Ground-state energy of a 6:1 mixture of vortices with Z = 1 and 8 in 2 dimensions

Classical vortices of the species P and Q, with charges Z = 1 and 8, fill a plane in the proportions 6:1. The pair energy is −Z_i Z_j ln r. A rigid background of charge density −1 neutralizes them, so a formula unit takes the area 14. Bound E₀, the infimum of the energy per formula unit P₆Q over all periodic arrangements, with any cell.

Bounds are rounded outwards (lower ones down, upper ones up). Gaps and other differences come from the printed bounds.

Spread each charge over a disc of radius a. That can only lower the repulsions, and the smeared system's field energy is nonnegative. Undoing the self-energy and the change in the background's attraction leaves (Z²/2)(ln a − 1/4) − πZa²/4 per particle (Onsager, Lieb and Narnhofer). With one radius for all, the best area is ΣZ²/ΣZ = 70/14, so a = 1.262 and E₀ ≥ −18.12 (bounds use the unrounded a). It's better to let each cover just the background that it neutralizes, which gives Z²(½ ln a − 3/8):
species | a | bound per particle | number
P | 0.56419 | −0.661183 | 6
Q | 1.5958 | −9.044614 | 1
The sum is E₀ ≥ −13.0118.

Neutral crystals can coexist as thick slabs, and their energies add. The table gives Ewald energies per particle. It has the pure crystals and the best compounds tried (overall or for this composition), whose free parameters are tuned within a range.
formula | structure type | if unmixed | change | value, at most
P | triangular | – | – | −0.6605587
Q | triangular | – | – | −9.0046930
PQ | checkerboard | −4.8326259 | 0.0026 | −4.8300047
PQ₂ | double rows (b/a = 3.74) | −6.2233149 | 0.0028 | −6.2205160
PQ₂ | snub square | −6.2233149 | 0.0037 | −6.2196533
P₆Q | triangles in triangles | −1.8525779 | −0.0044 | −1.8569967
The lowest combination with the right composition is P₆Q, with E ≤ −12.99897. Here P₆Q is p6mm with a = 4.021, Q at (0, 0), P at (0.422, 0.844). This state is 0.01283 above the better smearing bound. Overlaps account (from unrounded values) for 2.0% (P–P) and 10.7% (P–Q), and field energy for the rest.

More generally, replace each pair energy by a smooth h_ij(r) that is no larger. If the matrix of Fourier transforms ĥ_ij(k) is positive semidefinite, the sum of h over all pairs and self-pairs is a sum of squares over k, so keeping k = 0 alone gives E₀ ≥ [Σ n_i n_j ∫(h_ij − v_ij)/14 − Σ n_i h_ii(0)]/2, where n = 6, 1 and v_ij is the true pair energy. A semidefinite program takes h_ij as a Gaussian-smoothed pair energy plus a polynomial in r² times a Gaussian, and interval arithmetic verifies it. Its dual is the relaxed optimum, a set of neighbour shells (uncertified, and counted only above 0.02 neighbours) that no crystal need have. The uniform discs aren't among these functions, which is why a low degree can do worse. The table has the nearest shell of each kind of pair. Gaps are relative to ΣZ² = 70, the coupling of a formula unit.
method | P around P | Q around P | Q around Q | lower bound | gap | seconds (per Gaussian width)
one radius | – | – | – | −18.12 | 7.3% | –
own radii | – | – | – | −13.0118 | 0.018% | –
degree 3 | 6.9 at 1.11 | – | – | −13.194 | 0.28% | 0.1
degree 7 | 3.5 at 1.07 | 1.82 at 2.12 | 1.78 at 3.17 | −13.0231 | 0.034% | 0.2
degree 15 | 3.59 at 1.07 | 1.61 at 2.09 | 1.49 at 3.11 | −13.00114 | 0.0031% | 0.5
degree 25 | 3.59 at 1.07 | 1.62 at 2.09 | 1.47 at 3.11 | −13.00097 | 0.0029% | 0.99
So −13.00097 ≤ E₀ ≤ −12.99897. For comparison, P₆Q has 2 P around P at 1.07, 2 Q around P at 2.08 and 6 Q around Q at 4.02.

Do the species mix? For one species with Z = 1 at density 1, the same method proves an energy ε of at least −0.66055872 per particle. By scaling, a fully separated state, whatever its crystals, has E ≥ Σ n Z²(ε + ¼ ln Z) ≥ −12.96805, and the pure crystals above give E ≤ −12.96804. The combination above is lower, so mixing saves between 0.03092 and 0.03293 per formula unit.